Energy bounds for the spin-1 XX–Heisenberg chain with correlated random bonds

An infinite chain has spins Sₙ of length 1 (ħ = 1). A bond of type A adds 0.5 (SˣₙSˣₙ₊₁ + SʸₙSʸₙ₊₁) to H, and one of type B adds Sₙ·Sₙ₊₁. Each site adds (Sᶻₙ)². The letters form a Markov chain: A follows A with probability 1/2, and follows B with probability 3/4. Bound the ground-state energy per site, e.

Bounds are rounded outwards (lower ones down, upper ones up). Gaps and percentages come from the printed numbers.

A and B have frequencies 3/5 and 2/5. Share each term equally among the windows of three spins that hold it. H is the sum of the windows' operators, so e is at least the mean of their lowest levels.

bonds | frequency | operator | lowest level
AA | 3/10 | 0.25 (Sˣ₁Sˣ₂ + Sʸ₁Sʸ₂) + 0.25 (Sˣ₂Sˣ₃ + Sʸ₂Sʸ₃) + (1/3) (Sᶻ₁)² + (1/3) (Sᶻ₂)² + (1/3) (Sᶻ₃)² | −0.2990
AB | 3/10 | 0.25 (Sˣ₁Sˣ₂ + Sʸ₁Sʸ₂) + 0.5 S₂·S₃ + (1/3) (Sᶻ₁)² + (1/3) (Sᶻ₂)² + (1/3) (Sᶻ₃)² | −0.7343
BA | 3/10 | 0.5 S₁·S₂ + 0.25 (Sˣ₂Sˣ₃ + Sʸ₂Sʸ₃) + (1/3) (Sᶻ₁)² + (1/3) (Sᶻ₂)² + (1/3) (Sᶻ₃)² | −0.7343
BB | 1/10 | 0.5 S₁·S₂ + 0.5 S₂·S₃ + (1/3) (Sᶻ₁)² + (1/3) (Sᶻ₂)² + (1/3) (Sᶻ₃)² | −1.0631

So e ≥ −0.6366.

From above, cut the chain into blocks in symmetrized ground states, so that cut bonds average to zero. For example, open blocks have ground energies −0.225 for A, −1.000 for B, −0.669 for AAA, −1.404 for AAB, −1.371 for ABA, −1.982 for ABB, −2.147 for BAB and −2.641 for BBB. Cuts chosen from left to right, each after seeing the bonds of the longest allowed block and the next bond, give e ≤ −0.346 for blocks of up to 2 spins, −0.438 for 4, −0.459 for 6 and −0.469 for 8.

In the optimized lower bounds below, each window may pass to the next any operator on their common spins, which can beat the shares printed above. A gap is the distance to −0.469, as a fraction of that bound's depth below the infinite-temperature energy of 2/3.

spins | words | equal shares | gap | optimized | gap | time
3 | 4 | −0.6366 | 15% | −0.578 | 9.6% | 0.4 s
4 | 8 | −0.594 | 11% | −0.535 | 5.8% | 2 s

Hence −0.535 ≤ e ≤ −0.469. The lower bound comes from the optimized windows of four spins in this table, by a separate certificate that is not printed. As an uncertified estimate, a matrix-product state on a typical sample of 1500 bonds has −0.495 per site, which suggests that roughly 39% of this gap is the upper bound's.